A strict-correlation bound on the ground state of six electrons hopping on 11 sites of a honeycomb lattice

A finite lattice model has six spin-polarized electrons, at most one per site. Along two unit vectors at 60°, the sites are A (4,0), B (4,1), C (5,1), D (2,2), E (3,2), F (5,2), G (0,3), H (1,3), J (3,3), K (4,3), L (1,4):

       A
        B C
     D E   F
  G H   J K
     L

The softened Coulomb pair energy 300/√(r² + 4) is rounded to w = 134, 113, 106, 90, 83, 75, 73, 67, 63, 60 at squared distances r² = 1, 3, 4, 7, 9, 12, 13, 16, 19, 21. A trap 40r² around E gives the rounded site energies v = A 120, B 40, C 120, D 40, E 0, F 160, G 280, H 120, J 40, K 120, L 160. With n_i counting the particles on site i, the Hamiltonian is Ĥ = T + Σ v_i n_i + W, where W is the total repulsion and T hops with amplitude −t = −20 along the bonds AB, BC, BE, CF, DE, DH, EJ, FK, GH, HL, JK. E₀ is its lowest eigenvalue.

Bounds are rounded outwards (lower ones down, upper ones up). Gaps come from the printed numbers.

The pair energies are
    B   C   D   E   F   G   H   J   K   L
A 134 113 106 113  90  73  83  90  83  73
B     134 113 134 113  75  90 113 106  83
C          90 113 134  63  75 106 113  73
D             134  83 113 134 113  90 113
E                 106  90 113 134 113 106
F                      60  73 113 134  75
G                         134  83  67 113
H                             106  83 134
J                                 134 113
K                                      90

Upper bounds. Without hopping, the best configuration (list of occupied sites) is ABDHJK, with repulsion 1578 and site energy 480, so E₀ ≤ 2058. A trial vector from diagonalizing 462 states gives E₀ ≤ 1970.00, with ⟨n⟩ = A 0.86, B 0.55, C 0.47, D 0.91, E 0.65, F 0.34, G 0.03, H 0.61, J 0.68, K 0.51, L 0.39. Gaps are relative to the 88.00 that hopping gains.

Lower bounds. For any potential u, Ĥ = (T + Σ (v_i + u_i) n_i) + (W − Σ u_i n_i). The first part describes free fermions, and is at least the sum of its lowest filled levels, which are rounded down here. The second is classical, and is at least its minimum over the 462 configurations.
1. Take u = 0. The filled levels sum to −21.02 + 32.20 + 35.05 + 53.86 + 109.33 + 114.46 = 323.88. The classical minimum is 1354, at ACFGKL. So E₀ ≥ 1677.88 (gap 332%).
2. Take u = −v, which leaves bare hopping. The filled levels sum to −44.98 − 35.03 − 25.27 − 22.05 − 5.16 + 0.00 = −132.49. The classical minimum is 1578 + 480 = 2058, at ABDHJK. So E₀ ≥ 1925.51 (gap 51%).
3. Take the mean field of the trial occupations, Σ_{j≠i} w_ij ⟨n_j⟩, rounded and shifted: u = (0, 115, 66, 51, 132, 56, 20, 35, 85, 51, 36). The filled levels sum to 75.87 + 103.85 + 111.95 + 138.22 + 150.63 + 158.33 = 738.85. The classical minimum is 1472 − 425 = 1047, at BCEFGL. So E₀ ≥ 1785.85 (gap 209%).
4. Maximize over u, which is Kohn–Sham theory with the strictly correlated functional, and round: u = (73, 154, 94, 140, 191, 64, 0, 95, 155, 88, 64). The filled levels sum to 149.27 + 168.05 + 175.40 + 190.66 + 197.78 + 206.25 = 1087.41. The classical minimum is 1554 − 681 = 873, at ABDFHJ (tied with 13 others). So E₀ ≥ 1960.41 (gap 11%).

Before u is rounded, mixtures of the free ground states and of the classical minima share one density, A 0.88, B 0.59, C 0.47, D 0.89, E 0.62, F 0.37, G 0.03, H 0.59, J 0.63, K 0.52, L 0.40 (uncertified; rounding makes them total 5.99). The determinant of the filled levels is itself a trial state, with energy at most 1972.8. The gap of 9.59 has two sources: the trial vector lies 1.93 above step 4's sum of levels and 7.66 above its classical minimum. Eight of the vector's likeliest configurations are
configuration | repulsion W | Σu | W − Σu above its minimum | probability
ACDEHK | 1556 | 681 | 2 | 0.060
ABDHJK | 1578 | 705 | 0 | 0.058
ACDEHJ | 1623 | 748 | 2 | 0.058
ABDFHJ | 1554 | 681 | 0 | 0.055
ADEFHJ | 1591 | 718 | 0 | 0.045
ACDEKL | 1523 | 650 | 0 | 0.043
ACDEJL | 1590 | 717 | 0 | 0.042
ABDFJL | 1525 | 650 | 2 | 0.033

Changing the hopping, with u optimized anew and each gap relative to that hopping's gain:
t | E₀ ≥, with u = 0 | E₀ ≥, best u | E₀ ≤ | gap
3 | 1713.0 | 2050.52 | 2054.03 | 88%
8 | 1707.3 | 2027.55 | 2033.88 | 26%
20 | 1677.8 | 1960.41 | 1970.00 | 11%
30 | 1642.2 | 1900.70 | 1911.81 | 7.6%
80 | 1385.5 | 1589.80 | 1603.87 | 3.1%
300 | 13.4 | 175.80 | 192.96 | 0.92%